Error bounds on the occupation of 6a″ in chlorine nitrate

Chlorine nitrate, ClNO₃, has the SMILES ClO[N+](=O)[O-], whose order numbers its heavy atoms. It is held planar, with these (y, z) in Å: Cl1 (0.04, −2.03), O2 (0.85, −0.55), N3 (−0.12, 0.61), O4 (0.51, 1.63), O5 (−1.28, 0.35). Ĥ is the Coulomb Hamiltonian of 8 electrons (40 more are frozen) in 8 orbitals: 18a′² 4a″² 19a′² 5a″² of Hartree–Fock (RHF) in cc-pVDZ, and the span of their 4 most occupied MP2 natural virtuals. Its rounded integrals define a finite-basis problem, not the continuum one. Energies are in mEh, with totals counted from E(RHF) = −738.293 Eh. The Fock levels are 18a′ −548 (65% on O5), 4a″ −518 (49% on O5), 19a′ −493 (71% on Cl1), 5a″ −480 (72% on Cl1), 6a″ 185 (46% on N3), 20a′ 504, 21a′ 905 and 7a″ 928. Percentages are uncertified weights of orbitals on atoms and, below, of vectors in excitations i → a of the RHF determinant (only the largest are listed).

ψ is the lowest of 900 ¹A′ states (in Cs), and A is the occupation of 6a″, the number of electrons in that orbital. Operators are projected on these states. Enclose ⟨A⟩ in ψ from the means E, a and standard deviations σ, Δ of Ĥ, A in trial states φ: configuration interaction truncated by excitation rank. A sharp floor under the second level may be used. Bounds are rounded outwards. Widths are taken from the printed bounds; other table entries, intermediate steps and diagnostics use unrounded values.

As an exception, ratios quoted in the text come from the printed numbers. Bounds on sin θ are rounded up, and the worst-case cos θ down.

The one-electron matrix of A has the rounded eigenvalues 0 (×7), 1. Filling the unrounded ones from either end with 4 pairs gives A₋ = 0 ≤ A ≤ A₊ = 2. The determinant is an eigenstate of A, with Δ = 0, and its σ² = 327² is 27% 18a′ 4a″ → 6a″ 20a′, 22% 4a″² → 6a″² and 15% 19a′ 5a″ → 21a′ 7a″. The second ¹A′ level (88% 5a″ → 6a″), rounded down, is β = 419. A verified Cholesky factorization of Ĥ − β plus a rank-one term proves that only ψ lies below it (this step needs the whole matrix, and is not timed below).

Write ψ = φ cos θ + χ sin θ, with χ ⊥ φ. Any admixture of levels above β adds to the spread of φ's energy, so (Temple, Eckart) tan θ ≤ σ/(β − E), which for CISD is 74.98/(419 + 65.9): at worst, sin θ = 0.1529 and cos θ = 0.9882. If B ⪰ 0 has mean b in φ, Cauchy–Schwarz gives ⟨B⟩ ≥ ⟨ψ|B|φ⟩²/b ≥ (b cos θ − Δ sin θ)²/b for a positive bracket (Weinhold). Here a = 0.062 and Δ = 0.3326. For B = A the bracket is 0.062×0.9882 − 0.3326×0.1529 = 0.010, which adds next to nothing to A₋. For B = 2 − A the bracket is 1.938×0.9882 − 0.3326×0.1529 = 1.864, so ⟨A⟩ ≤ 2 − 1.864²/1.938 ≈ 0.21.

The same steps for each trial state, with the milliseconds taken to find it, give:
φ | dimension | ms | E | σ | a | Δ | sin θ ≤ | lower | upper
RHF | 1 | <0.1 | 0.0 | 327 | 0.000 | 0 | 0.616 | A₋ | 0.76
CISD | 81 | 0.5 | −65.9 | 75.0 | 0.062 | 0.333 | 0.153 | A₋ | 0.21
CISDT | 289 | 4 | −66.1 | 72.3 | 0.062 | 0.333 | 0.148 | A₋ | 0.21
CISDTQ | 611 | 18 | −67.8 | 8.11 | 0.066 | 0.343 | 0.0167 | 0.055 | 0.079
CISDTQ5 | 819 | 52 | −67.8 | 7.72 | 0.066 | 0.343 | 0.0159 | 0.055 | 0.078
CISDTQ56 | 891 | 64 | −67.8 | 0.432 | 0.0662 | 0.343 | 0.000889 | 0.0655 | 0.0668

The width at CISDTQ56 is 2.0% of 0.0662, the distance from RHF's 0 to the uncertified true 0.0662.

Diagonalization (uncertified) gives E₀ = −67.78 and ⟨A⟩ = 0.06618, and locates the slack. For some of the trial states, the table compares the bound on sin θ that an exact E₀ would allow with the true value, and then shows what the error χ is made of and how much it changes ⟨A⟩:
φ | E − E₀ | Eckart's √((E − E₀)/(β − E₀)) | true sin θ | χ | cosine of χ and (A − a)φ | linear term, sin 2θ ⟨χ, Aφ⟩ | ⟨A⟩ − a
CISD | 1.8 | 0.062 | 0.026 | 85% quadruples | 0.18 | 0.0031 | 0.0042
CISDT | 1.7 | 0.059 | 0.025 | 94% quadruples | 0.18 | 0.0030 | 0.0040
CISDTQ | 0.013 | 0.0053 | 0.0017 | 86% 6-fold excitations | 0.028 | 3.2×10⁻⁵ | 3.7×10⁻⁵
CISDTQ5 | 0.012 | 0.0050 | 0.0016 | 99% 6-fold excitations | 0.028 | 3.0×10⁻⁵ | 3.4×10⁻⁵
CISDTQ56 | 2.7×10⁻⁵ | 0.00024 | 6.4×10⁻⁵ | 85% 8-fold excitations | 0.0017 | 7.4×10⁻⁸ | 8.1×10⁻⁸

At CISDT, the bound on sin θ is 5.9 times the truth: it allows for an error only 487 above E₀, while the root-mean-square excitation is 2950. For CISDT, (A − a)φ is 96% doubles and χ mainly quadruples, and taking the two as parallel overstates the linear term 5.6-fold.

With CISDTQ56's sin θ ≤ 0.000889, other observables are bounded too:
observable | range | RHF | a | Δ | lower | upper
dipole moment μ_z, Σqz over all charges q, about the centre of nuclear charge (in D) | [−41.2, 50.6] | −1.506 | −1.341 | 3.50 | −1.348 | −1.334
spatial extent, Σr² over the 8 active electrons, about the centre of nuclear charge (in a₀²) | [74.1, 111] | 98.569 | 98.228 | 4.59 | 98.220 | 98.237

Varying Cl1–O2 (moving its two sides rigidly), with new orbitals, CISDTQ56 gives:
Cl1–O2 | β − E | σ | sin θ ≤ | range | a | Δ | lower | upper
1.50 Å | 438 | 0.409 | 0.000934 | [0, 2] | 0.0663 | 0.342 | 0.0656 | 0.0670
1.69 Å | 487 | 0.432 | 0.000889 | [0, 2] | 0.0662 | 0.343 | 0.0655 | 0.0668
2.30 Å | 93 | 1.69 | 0.0183 | [0, 2] | 0.071 | 0.367 | 0.057 | 0.085
2.70 Å | 33 | 3.00 | 0.0900 | [0, 2] | 0.07 | 0.368 | 0.01 | 0.16